Which orbitals give the best lower bound from a few operators: one O–O σ bond and one lone pair of trioxidane with its O1–O2 and O2–O3 bonds stretched to 1.80 Å

Trioxidane (H₂O₃, SMILES OOO, with its heavy atoms numbered from the left), with its O1–O2 and O2–O3 bonds stretched from 1.39 to 1.80 Å. We keep 4 electrons in 3 atom-centred combinations of RHF/6-31G orbitals, and freeze the other 22. They are 1 = p(O2→O3), 2 = p(O3→O2), 3 = p(O2).

Let a_p and b_p remove an up and a down electron from orbital p, and E_pq = a_p†a_q + b_p†b_q. Then H = Σ h_pq E_pq + ½ Σ (pq|rs) (E_pq E_rs − δ_qr E_ps) is defined by these rounded integrals, with h_pq = h_qp and (pq|rs) = (qp|rs) = (rs|pq). Any others are set to zero. That can drop small repulsion integrals, apart from their mean field, which we add to h. With that and the rounding, this H is only a model of the active space. Energies are in millihartree.
h11 = −2483, h22 = −1629, h33 = −2409, h12 = −132, h13 = 2
(11|11) = 837, (11|22) = 359, (11|33) = 736, (22|22) = 820, (22|33) = 310, (33|33) = 813
(12|12) = 8, (13|13) = 46
(11|12) = −9, (11|13) = −2, (22|12) = −8, (33|12) = −13, (33|13) = −2, (33|23) = −2

E₀ is the lowest energy of this finite-basis H for 4 electrons with total spin 0. ⟨H⟩ is linear in the moments γ_pq = ⟨E_pq⟩ and Γ(pq|rs) = ⟨E_pq E_rs⟩ − δ_qr γ_ps, the spin-free one- and two-electron reduced density matrices (RDMs). As H is real, we can take the state to be real, with γ_pq = γ_qp and Γ(pq|rs) = Γ(rs|pq) = Γ(qp|sr). Minimizing ⟨H⟩ over all values of the moments that meet a chosen set of necessary conditions is a semidefinite program, and gives a lower bound (the variational 2-RDM method, or bootstrap).

Our operators are the excitations E_pq, the triplet excitations M_pq = √6 b_p†a_q, the singlet pairs S_pq = b_q a_p + b_p a_q, the triplet pairs T_pq = √6 a_q a_p, the hole pairs S† and T†, and c_p = √2 a_p and c†. The square roots only clear fractions. Averaging a state over all directions of its spin leaves γ and Γ unchanged, so we always do so, for trial states too. Then γ and Γ determine the averages of our operators' products. Normal ordering gives
⟨E_pq†E_rs⟩ = δ_pr γ_qs + Γ(qp|rs)
⟨M_pq†M_rs⟩ = 3δ_pr γ_qs − Γ(qp|rs) − 2Γ(qs|rp)
⟨S_pq†S_rs⟩ = Γ(pr|qs) + Γ(ps|qr)
⟨T_pq†T_rs⟩ = Γ(pr|qs) − Γ(ps|qr)
For holes, add 2δ_pq w_rs + 2δ_rs w_pq − δ_ps w_rq − δ_rq w_ps to each Γ(pq|rs), where w = δ − γ.

The N-representability conditions that we impose are:
- Sum rules, two for the number of electrons and one for the total spin: R = Σ γ_pp − 4, R_pq = Σ_r Γ(pq|rr) − 3γ_pq and V_pq = Σ_r Γ(pr|rq) are zero.
- Box bounds: 0 ≤ γ_pp ≤ 2, 0 ≤ Γ(pp|qq) ≤ 4, and any other γ is within ±1 and Γ within ±2.
- ⟨A†A⟩ ≥ 0 for each single operator A above.
- The square O†O has ⟨O†O⟩ ≥ 0 for every real combination O of the operators in a chosen basis, so that their moment matrix ⟨A†B⟩ is positive semidefinite. It has a block for each type of operator, and the constant 1 counts as type E. Complete blocks give the P (S, T), Q (S†, T†) and G (E, M) conditions. With only two holes, Q alone would already be exact.

This H is small enough to diagonalize, so we do that first. To make a trial state, we take the main kets of the exact lowest state, and optimize and round their amplitudes. This trial state, which we don't normalize, gives an upper bound. In its kets, pq creates the singlet pair a_p†b_q† + a_q†b_p†, and pp creates a_p†b_p†.
ψ = 50|12 33⟩ + 28|11 33⟩ + 24|22 33⟩ − 2|11 22⟩
Its energy is U ≈ −5877.478, and its correlation energy, counted from the determinant of its most occupied natural orbitals, is 74. The orbitals hold 1.03, 0.97 and 2.00 electrons. By the gap we mean U minus the lower bound, and by a gain or loss a rise or fall of the lower bound. We also solve with complete blocks beforehand, and use that bound and E₀ to judge our progress and decide when to stop.

We start with an empty basis. The bound is then −6181.

A complete block is the same condition in any orbitals, but a few operators are not, and nor are the box bounds. We add up to 14 operators in these orbitals, and then start again in localized orbitals that span the same space. To set that budget, we made a first run in each set of orbitals, not shown here. Each could go past 14 operators while its gap was still large, but had to stop once it had 26 or more. They added 8 and 11 respectively. We took the smallest number, but at least 14. At each step we look for single operators or small groups that would rule out the current minimizer, and shortlist them, mainly by cheap estimates that use ψ. We try each candidate by solving again, and keep the one that raises the bound most per operator. Those that we show or work through are picked afterwards: the winner, and a sample that favours large gains and violations. Choices are made before rounding, and ties or very near ties are broken arbitrarily. Gains, losses and computed bounds follow from the rounded gaps, so a very small gain or loss shows as zero. Moments, matrix entries, weights and other diagnostics are each rounded from unrounded values, so they can disagree in the last digits, or show as zero when small. Numbers are computed in floating point unless they are called proved. Proved bounds are rounded outwards, and the windows between them come from the printed numbers, as do percentages. By the minimizer we mean the optimal moments, taken near their analytic centre if they aren't unique.

The dual solution is a certificate: it writes ⟨H⟩ as the bound plus nonnegative terms, such as weighted squares. A term's slack is its value in ψ, so the slacks add up to the gap and show where the bound, or ψ, falls short. In a tight certificate, an operator's square can therefore have a large weight only if the operator nearly annihilates ψ. A certificate's split into squares isn't unique, so squares that we quote in different places can come from different splits.

Step 1. The gap is 304. We try 22 candidates, and show 10.
Terms with most slack, taking at most one from each block: 46(2 + Γ(13|13)) has 91; 312(1 − γ12) has 57.
(a) The minimizer has Γ(13|13) = −2 (−0.02 in ψ; coefficient 46 in ⟨H⟩, counting every term with this moment), γ33 = 1 (2.00 in ψ), γ11 = 2, Γ(11|33) = 2 and Γ(13|31) = −1. For O = M13 − 0.8 M31,
⟨O†O⟩ = [3γ33 − 2Γ(11|33) − Γ(13|31)] + 0.64[3γ11 − 2Γ(11|33) − Γ(13|31)] + 4.8Γ(13|13) = 0.00 + 1.92 − 9.60 = −7.68, against 2.8 in ψ.
Adding M13 and M31 would constrain Γ(13|13), whose box-bound term has slack 91. They gain 76.
(b) The minimizer has Γ(13|22) = −2 (0.00 in ψ; coefficient 0 in ⟨H⟩), Γ(12|23) = −2 (0.00 in ψ; coefficient 0 in ⟨H⟩), Γ(11|22) = 2 (0.79 in ψ), γ22 = 1, Γ(12|21) = −1, Γ(22|33) = 1 and Γ(23|32) = 1. For O = M12 − M32,
⟨O†O⟩ = [3γ22 − 2Γ(11|22) − Γ(12|21)] + [3γ22 − 2Γ(22|33) − Γ(23|32)] + 2[Γ(12|23) + 2Γ(13|22)] = 0.00 + 0.00 − 12.00 = −12.00, against 0.5 in ψ.
Adding M12 and M32 would constrain Γ(12|23) and Γ(13|22), whose box-bound terms have slack 5 + 3 = 8. They gain 4. The new minimizer satisfies this square mainly by moving Γ(13|22) from −2 to 1.
(c) The minimizer has Γ(33|33) = 0 (2.00 in ψ) and Γ(11|11) = 2. For O = S11† + S33†,
⟨O†O⟩ = [4 − 4γ11 + 2Γ(11|11)] + [4 − 4γ33 + 2Γ(33|33)] + 4Γ(13|13) = 0.00 + 0.00 − 8.00 = −8.00, against 0.30 in ψ.
Adding S11† and S33† would constrain Γ(13|13), whose box-bound term has slack 91. They gain 92.
Gains from other candidates: E11, E12 and E21 → 19; E13 and E31 → 76; M13, M22 and M23 → 18; M32 and M33 → 4; S11 and S33 → 54; S11† and S22† → 16; S12†, S22† and S23† → 12.
We keep S11† and S33†. The new certificate has S11† in the square of S11† + 0.32 S33†, with weight 36, and its cross terms with S11† supply all of the coefficient 46 of Γ(13|13) in ⟨H⟩.

Step 2. The gap is 211.5. We try 22 candidates, and show 7.
Terms with most slack: 312(1 − γ12) has 57; the square of S22† with weight 108 has 53.
(a) The minimizer has Γ(12|12) = −2 (0.21 in ψ; coefficient 8 in ⟨H⟩), γ11 = 2 (1.03 in ψ), γ22 = 1, Γ(11|11) = 2 and Γ(22|22) = 0. For O = S11† + S22†,
⟨O†O⟩ = [4 − 4γ11 + 2Γ(11|11)] + [4 − 4γ22 + 2Γ(22|22)] + 4Γ(12|12) = 0.00 + 0.00 − 8.00 = −8.00, against 1.7 in ψ.
Adding S22† would constrain Γ(12|12), whose box-bound term has slack 18. It gains 16.0.
(b) The minimizer has γ33 = 1 (2.00 in ψ), Γ(23|32) = 1 (−0.97 in ψ; coefficient 0 in ⟨H⟩), Γ(11|33) = 2, Γ(12|33) = 2, Γ(13|31) = −1, Γ(13|32) = −1 and Γ(22|33) = 1. For O = M13 + M23,
⟨O†O⟩ = [3γ33 − 2Γ(11|33) − Γ(13|31)] + [3γ33 − 2Γ(22|33) − Γ(23|32)] − 2[2Γ(12|33) + Γ(13|32)] = 0.00 + 0.00 − 6.00 = −6.00, against 1.1 in ψ.
Adding M13 and M23 would constrain Γ(12|33), whose box-bound term has slack 4. They gain 10.0.
Gains from other candidates: E12, E32 and E33 → 19.0; M12 and M21 → 15.9; M12 and M32 → 4.0; S11 and S22 → 15.8; S12†, S22† and S23† → 39.7.
We keep S22†, which puts a singlet pair into p(O3→O2).

Step 3. The gap is 195.5. We try 22 candidates, and show 11.
(a) The minimizer has Γ(23|32) = 1 (−0.97 in ψ; coefficient 0 in ⟨H⟩), Γ(22|33) = 1 (1.93 in ψ), Γ(11|33) = 2, Γ(12|33) = 2, Γ(13|31) = −1 and Γ(13|32) = −1. For O = T23 − 0.6 T13,
⟨O†O⟩ = [Γ(22|33) − Γ(23|32)] + 0.36[Γ(11|33) − Γ(13|31)] − 1.2[Γ(12|33) − Γ(13|32)] = 0.00 + 1.08 − 3.60 = −2.52, against 1.1 in ψ.
Adding T13 and T23 would constrain Γ(12|33), whose box-bound term has slack 4. They gain 17.0.
(b) The minimizer has Γ(12|22) = −1 (0.38 in ψ; coefficient −16 in ⟨H⟩), Γ(12|21) = −1 (0.78 in ψ; coefficient 8 in ⟨H⟩), γ11 = 2, γ12 = 1, γ22 = 1, Γ(11|22) = 2 and Γ(22|22) = 0. For O = S12† + S22†,
⟨O†O⟩ = [2 − γ11 − γ22 + Γ(11|22) + Γ(12|21)] + [4 − 4γ22 + 2Γ(22|22)] + 2[2Γ(12|22) − 2γ12] = 0.00 + 0.00 − 8.00 = −8.00, against 0.30 in ψ.
Adding S12† would constrain γ12 and Γ(11|12), whose box-bound terms have slack 57 + 3 = 60. It gains 12.0.
(c) The minimizer has Γ(33|33) = 0 (2.00 in ψ) and γ33 = 1 (2.00 in ψ). For O = E21 − E33,
⟨O†O⟩ = [γ11 + Γ(12|21)] + [γ33 + Γ(33|33)] − 2Γ(12|33) = 1.00 + 1.00 − 4.00 = −2.00, against 2.5 in ψ.
Adding E21 and E33 would constrain Γ(12|33), whose box-bound term has slack 4. They gain 9.1.
Gains from other candidates: the constant and E12 → 8.5; E12, E32 and E33 → 19.0; M11 and M21 → 3.9; M13 and M23 → 10.0; M21 and M23 → 7.7; S12† and S23† → 23.7; S13† → 4.0; c1† and c2† → 17.0.
We keep S12†, which puts a singlet pair into p(O2→O3) and p(O3→O2). To see why S22† and S12† go together, note that S22†|11 33⟩ = −S12†|12 33⟩. These kets have amplitudes 28 and 50 in ψ, so they cancel in S22† + 0.56 S12†. Its square averages to 0 in ψ, against 0.49 for S22† alone. The new certificate has S12† in the square of S22† + 0.89 S11† + 0.3 S12†, with weight 15.

Step 4. The gap is 183.5. We try 22 candidates, and show 9.
(a) The minimizer has γ11 = 2 (1.03 in ψ), Γ(11|13) = 1 (0.00 in ψ; coefficient −4 in ⟨H⟩), γ13 = 0, γ33 = 1, Γ(11|11) = 2, Γ(11|33) = 2 and Γ(13|31) = −1. For O = S11† − S13†,
⟨O†O⟩ = [4 − 4γ11 + 2Γ(11|11)] + [2 − γ11 − γ33 + Γ(11|33) + Γ(13|31)] − 2[2Γ(11|13) − 2γ13] = 0.00 + 0.00 − 4.00 = −4.00, against 0.36 in ψ.
Adding S13† gains 4.0. The new minimizer satisfies this square mainly by moving γ13 from 0 to 1.
(b) The minimizer has Γ(11|22) = 2 (0.79 in ψ), Γ(12|22) = 1 (0.38 in ψ; coefficient −16 in ⟨H⟩), γ22 = 1, Γ(12|21) = −1 and Γ(22|22) = 0. For O = M12 + 0.6 M22,
⟨O†O⟩ = [3γ22 − 2Γ(11|22) − Γ(12|21)] + 0.36[3γ22 − 3Γ(22|22)] − 3.6Γ(12|22) = 0.00 + 1.08 − 3.60 = −2.52, against 0.03 in ψ.
Adding M12 and M22 gains 167.4.
Gains from other candidates: E21 and E22 → 85.6; M11 and M21 → 128.8; M12 and M32 → 4.0; M32 and M33 → 4.0; S12 and S22 → 161.9; S23† → 11.7; c1† and c2† → 16.8.
We keep M12 and M22. Note that M12|22 33⟩ = −M22|12 33⟩. These kets have amplitudes 24 and 50 in ψ, so they cancel in M12 + 0.48 M22. Its square averages to 0 in ψ, against 0.54 for M12 alone. The new certificate has M22 in the square of M12 + 0.49 M22, with weight 111.

In tables, O combines the new operators, and perhaps some already in the basis, so that its square has a negative average at the minimizer.

Steps 5 and 6, showing only what we keep:
step | gap | add | O | ⟨O†O⟩ | in ψ | gain
5 | 16.05 | S23† | S23† − S33† | −7.1 | <0.01 | 11.98
6 | 4.07 | S13† | S13† + 0.7 S12† | −2.0 | 0.77 | 4.01

With 8 operators added, the bound is −5877.534 and the gap is 0.056. We stop here, because little is left to gain in this way.

For a proof in whole numbers, we take the conditions that we chose, and leave out operators or split blocks wherever that loses little. We then search for whole numbers near their sum-of-squares certificate for 10⟨H⟩, by lattice reduction and simulated annealing, having found nothing good enough for 4⟨H⟩. Each Gram matrix Z below is given by its lower triangle. It is positive semidefinite, since in Gaussian elimination every pivot is positive, and so Σ Z_AB ⟨A†B⟩ ≥ 0.

S13†: 3295
S33†: 0 1825
S11†: 0 115 1685
S22†: 0 0 20 1489
S12†: 10 0 830 835 868
S23†: 810 0 0 10 10 783
Pivots: 3295, 1825, 1678, 1489, 0.07, 525

Sum rules: −7222 R + 2235 R11 − 1880 R12 − 20 R13 + 487 R22 − 20 R23 + 1830 R33 − 1420 V11 − 1620 V12 − 20 V13 + 632 V22 − 20 V23 − 1415 V33
Subtract the averages of all these from 10⟨H⟩. For example, these coefficients of 10⟨H⟩ split as follows:
γ12: −2640 = −8280 (S†) + 5640 (sum rules)
Γ(11|12): −180 = 3320 (S†) − 3500 (sum rules)
Γ(12|12): 80 = 80 (S†)
Γ(12|21): 80 = 868 (S†) − 788 (sum rules)
Γ(12|22): −160 = 3340 (S†) − 3500 (sum rules)
Γ(12|33): −260 = 1620 (S†) − 1880 (sum rules)
Γ(13|31): 460 = 3295 (S†) − 2835 (sum rules)
The remainder is −58776 + 3Γ(22|22), which by the box bounds is at least −58776.
So E₀ ≥ −58776/10. The computed bound was −5877.534, so this shorter proof gives up 0.066.

With the trial state, we have proved −5877.600 ≤ E₀ ≤ −5877.477, a window of 0.123, or 0.17% of ψ's correlation energy. Our earlier diagonalization gave E₀ ≈ −5877.534, so the lower bound is off by 0.066 and the upper by 0.057.

Now take localized orbitals. In terms of the first set of orbitals χ, they are:
1 = σ(O2–O3) ≈ 0.72χ1 + 0.69χ2
2 = p(O2) ≈ χ3
3 = σ*(O2–O3) ≈ 0.69χ1 − 0.72χ2
The integrals are rounded afresh, so E₀ may change a little:
h11 = −2210, h22 = −2409, h33 = −1901, h12 = 1, h13 = −420
(11|11) = 586, (11|22) = 521, (11|33) = 586, (22|22) = 813, (22|33) = 525, (33|33) = 619
(12|12) = 24, (13|13) = 234, (23|23) = 23
(11|13) = 16, (22|12) = −3, (22|13) = 213, (33|12) = −2, (33|13) = −6
(12|23) = 22

As before, we first diagonalize H, solve with complete blocks, and make a trial state:
ψ = 100|11 22⟩ − 31|22 33⟩ − 2|11 33⟩ − |13 22⟩
Its energy is U ≈ −5877.156, and its correlation energy, counted from its first ket, is 74. The orbitals hold 1.82, 2.00 and 0.18 electrons.

With the same starting basis, the bound is −7436.

Step 1. The gap is 1559. We try 22 candidates, and show 9.
Terms with most slack: 292(2 + Γ(12|23)) has 588; 234(2 + Γ(13|13)) has 336.
The off-diagonal moments that lower the minimizer's energy most, relative to ψ, are Γ(13|22) = −2 (−0.03 in ψ; coefficient 426 in ⟨H⟩), Γ(13|13) = −2 (−0.57 in ψ; coefficient 234 in ⟨H⟩) and Γ(12|23) = −2 (0.01 in ψ; coefficient 44 in ⟨H⟩).
add | O | ⟨O†O⟩ | in ψ | gain
E21, E23 | E21 + E23 | −4.0 | <0.01 | 420
M11, M12 | M11 − M12 | −16 | 0.5 | 11
M11, M12, M23 | M12 − 0.8 M11 − 0.6 M23 | −20 | 0.5 | 99
M12, M23 | M12 − M23 | −12 | 0.5 | 88
M13, M22 | M13 − M22 | −12 | 0.5 | 876
M13, M31 | M13 − 0.6 M31 | −5.0 | 0.46 | 395
S12, S23 | S23 + 0.8 S12 | −5.1 | 1.3 | 484
S11†, S22†, S33† | S11† + S22† + 0.7 S33† | −17 | 0.5 | 488
S12†, S23† | S12† + S23† | −8.0 | 0 | 876
We keep M13 and M22. The new certificate has M13 in the square of M13 − 0.69 M22, with weight 106, and its cross terms with M13 supply 146 of the coefficient 426 of Γ(13|22) in ⟨H⟩.

Step 2. The gap is 683. We try 22 candidates, and show 6.
Terms with most slack: 234(2 + Γ(13|13)) has 336; 44(2 + Γ(12|32)) has 88; 44(2 − Γ(13|33)) has 88.
Off the diagonal, the energy is lowered most by γ13 = 0.41 (−0.01 in ψ; coefficient −840 in ⟨H⟩), Γ(13|13) = −2 (−0.57 in ψ; coefficient 234 in ⟨H⟩) and Γ(12|32) = −2 (0.00 in ψ; coefficient 44 in ⟨H⟩).
add | O | ⟨O†O⟩ | in ψ | gain
M12 | M12 + M22 | −12 | 0.5 | 11
M31 | M13 − 0.6 M31 | −5.0 | 0.46 | 352
M33 | M13 + M33 | −12 | 0.5 | 80
S11, S33 | S33 + 0.6 S11 | −3.4 | 0.31 | 260
S11†, S13†, S22† | S11† + S13† + S22† | −24 | 0.4 | 216
S13†, S22† | S13† + S22† | −8.0 | <0.01 | 88
We keep M31, which moves an electron from σ(O2–O3) to σ*(O2–O3) and flips its spin. Note that M13|22 33⟩ = −M31|11 22⟩. These kets have amplitudes −31 and 100 in ψ, so they cancel in M13 − 0.31 M31. Its square averages to 0 in ψ, against 0.53 for M13 alone. The new certificate has M31 in the square of M13 − 0.51 M22 − 0.5 M31, with weight 78, and its cross terms with M31 supply all of the coefficient 234 of Γ(13|13) in ⟨H⟩.

Step 3. The gap is 331. We try 22 candidates, and show 10.
Terms with most slack: 44(2 + Γ(12|32)) has 88; 44(2 − Γ(13|33)) has 88.
(a) The minimizer has Γ(12|32) = −2 (0.00 in ψ; coefficient 44 in ⟨H⟩), γ22 = 1.34, γ33 = 1.33, Γ(12|21) = −0.67 and Γ(23|32) = −0.01. For O = E12 + 0.9 E23,
⟨O†O⟩ = [γ22 + Γ(12|21)] + 0.81[γ33 + Γ(23|32)] + 1.8Γ(12|32) = 0.67 + 1.07 − 3.60 = −1.86, against 0.18 in ψ.
Adding E12 and E23 would constrain Γ(12|32), whose box-bound term has slack 88. They gain 46.
(b) The minimizer has Γ(12|32) = −2 (0.00 in ψ; coefficient 44 in ⟨H⟩) and Γ(12|12) = −2 (0.01 in ψ; coefficient 24 in ⟨H⟩). For A = S22†, B = S13† and C = S11†,
⟨A†A⟩ = 4 − 4γ22 + 2Γ(22|22) = 0
⟨A†B⟩ = 2Γ(12|32) = −4, ⟨B†B⟩ = 2 − γ11 − γ33 + Γ(11|33) + Γ(13|31) = 0
⟨A†C⟩ = 2Γ(12|12) = −4, ⟨B†C⟩ = −2γ13 + 2Γ(11|13) = −2.67, ⟨C†C⟩ = 4 − 4γ11 + 2Γ(11|11) = 1.34
So O = A + 0.9B + 0.8C has ⟨O†O⟩ = −17, against 0.2 in ψ.
Adding S11†, S13† and S22† would constrain Γ(12|32) and Γ(12|12), whose box-bound terms have slack 88 + 48 = 136. They gain 194.
(c) The minimizer has Γ(13|33) = 2 (0.01 in ψ; coefficient −12 in ⟨H⟩), Γ(11|33) = 1.32, Γ(13|31) = −0.66 and Γ(33|33) = 0.67. For O = M13 + M33,
⟨O†O⟩ = [3γ33 − 2Γ(11|33) − Γ(13|31)] + [3γ33 − 3Γ(33|33)] − 6Γ(13|33) = 2.01 + 1.98 − 12.00 = −8.01, against 0.49 in ψ.
Adding M33 would constrain Γ(13|33), whose box-bound term has slack 88. It gains 59.
Gains from other candidates: M11 → 59; M11 and M12 → 70; M11, M12 and M23 → 159; M12 → 7; S13 and S22 → 67; S13 and S33 → 67; S11† and S22† → 48.
We keep S11†, S13† and S22†. Note that S13†|13 22⟩ = −S11†|22 33⟩. These kets have amplitudes −1 and −31 in ψ, so they cancel in S13† + 0.032 S11†. Its square averages to less than 0.0000001 in ψ, against 0.00036 for S13† alone. The new certificate has S11† in the square of S13† + 0.55 S22† + 0.05 S11†, with weight 240, and its cross terms with S11† supply all of the coefficient 24 of Γ(12|12) in ⟨H⟩.

Step 4. The gap is 136.9. We try 22 candidates, and show 11.
(a) The minimizer has Γ(11|12) = −2 (0.00 in ψ; coefficient 0 in ⟨H⟩), γ12 = 0.67 (0.00 in ψ; coefficient 2 in ⟨H⟩), γ11 = 1.33, γ22 = 1.33, Γ(11|11) = 1.33, Γ(11|22) = 1.33 and Γ(12|21) = −0.67. For O = M11 − 0.9 M12,
⟨O†O⟩ = [3γ11 − 3Γ(11|11)] + 0.81[3γ22 − 2Γ(11|22) − Γ(12|21)] − 1.8[3γ12 − 3Γ(11|12)] = 0.00 + 1.62 − 14.42 = −12.80, against 0.4 in ψ.
Adding M11 and M12 would constrain Γ(12|22) and Γ(11|12), whose box-bound terms have slack 11 + 1 = 12. They gain 11.8, and separately they gain 0.5 and 7.2.
(b) The minimizer has Γ(12|22) = 2 (0.00 in ψ; coefficient −6 in ⟨H⟩) and Γ(22|22) = 0.67. For O = M12 + M22,
⟨O†O⟩ = [3γ22 − 2Γ(11|22) − Γ(12|21)] + [3γ22 − 3Γ(22|22)] − 6Γ(12|22) = 2.00 + 1.98 − 12.00 = −8.02, against 0.53 in ψ.
Adding M12 would constrain Γ(12|22), whose box-bound term has slack 11. It gains 7.2.
(c) The minimizer has Γ(12|33) = 2 (0.00 in ψ; coefficient −4 in ⟨H⟩) and Γ(22|33) = 2.00 (0.35 in ψ). For A = M23 and B = M13,
⟨A†A⟩ = 3γ33 − 2Γ(22|33) − Γ(23|32) = 0.00
⟨A†B⟩ = −2Γ(12|33) − Γ(13|32) = −4, ⟨B†B⟩ = 3γ33 − 2Γ(11|33) − Γ(13|31) = 2.00
So O = A + 0.8B has ⟨O†O⟩ = −5.1, against 0.34 in ψ.
Adding M23 would constrain Γ(12|33), whose box-bound term has slack 7. It gains 4.5.
Gains from other candidates: E11, E21 and E22 → 10.9; E12, E21 and E22 → 7.1; M11 and M21 → 5.8; S12, S22 and S33 → 38.0; S13 and S33 → 9.5; S22 and S33 → 30.2; S12† → 10.5; S33† → 74.8.
We keep S33†, which puts a singlet pair into σ*(O2–O3).

Steps 5 to 8, showing only what we keep:
step | gap | add | O | ⟨O†O⟩ | in ψ | gain
5 | 62.1 | M11 | M11 + 0.3 M31 | −0.45 | 0.53 | 42.3
6 | 19.82 | M12 | M11 − M12 | −15 | 0.5 | 12.20
7 | 7.62 | S12† | S12† + S22† | −3.4 | <0.01 | 6.06
8 | 1.562 | S23† | S23† + 0.9 S12† + 0.6 S11† | −0.60 | 0.13 | 1.519

With 11 operators added, the bound is −5877.199 and the gap is 0.043. We stop here, because little is left to gain in this way.

For a proof in whole numbers, we take the conditions that we chose, and leave out operators or split blocks wherever that loses little. We then search for whole numbers near their sum-of-squares certificate for 20⟨H⟩, by lattice reduction and simulated annealing, having found nothing good enough for 4⟨H⟩ or 10⟨H⟩. Each Gram matrix Z below is given by its lower triangle. It is positive semidefinite, since in Gaussian elimination every pivot is positive, and so Σ Z_AB ⟨A†B⟩ ≥ 0.

S13†: 6199
S12†: 0 5589
S11†: 220 60 3714
S22†: 220 30 120 3420
S23†: 40 2410 0 0 2112
S33†: 0 0 1170 115 0 372
Pivots: 6199, 5589, 3706, 3409, 1072, 0.64

Sum rules: −14790 R + 920 R11 − 160 R12 + 3700 R13 + 3911 R22 + 4477 R33 − 2488 V11 − 80 V12 − 3940 V13 − 2621 V22 + 969 V33
Subtract the averages of all these from 20⟨H⟩. For example, these coefficients of 20⟨H⟩ split as follows:
γ13: −16800 = −5700 (S†) − 11100 (sum rules)
Γ(11|13): 640 = 880 (S†) − 240 (sum rules)
Γ(12|12): 480 = 480 (S†)
Γ(12|21): 480 = 5589 (S†) − 5109 (sum rules)
Γ(12|23): 880 = 4820 (S†) − 3940 (sum rules)
Γ(13|13): 4680 = 4680 (S†)
Γ(13|22): 8520 = 4820 (S†) + 3700 (sum rules)
Γ(13|31): 4680 = 6199 (S†) − 1519 (sum rules)
Γ(23|23): 460 = 460 (S†)
Γ(23|32): 460 = 2112 (S†) − 1652 (sum rules)
The remainder is −116984 − 6γ11 − 276γ22 + 124Γ(11|33), which by the box bounds is at least −117548.
So E₀ ≥ −117548/20. The computed bound was −5877.199, so this shorter proof gives up 0.201.

With the trial state, we have proved −5877.400 ≤ E₀ ≤ −5877.155, a window of 0.245, or 0.33% of ψ's correlation energy. Our earlier diagonalization gave E₀ ≈ −5877.198, so the lower bound is off by 0.202 and the upper by 0.043.

Each set of orbitals has its own trial state, and complete blocks would leave them gaps of 0.056 and 0.043. So to compare them, we give how far each gap is above that:
operators added, at most | atom-centred orbitals | localized orbitals
0 | 304 | 1559
2 | 211.4 | 683
4 | 183.4 | 331
7 | 4.01 | 62.1
9 | 0.000 | 7.58
11 | 0.000 | 0.000
The search in atom-centred orbitals stopped at 8 operators, so its column can't improve beyond that.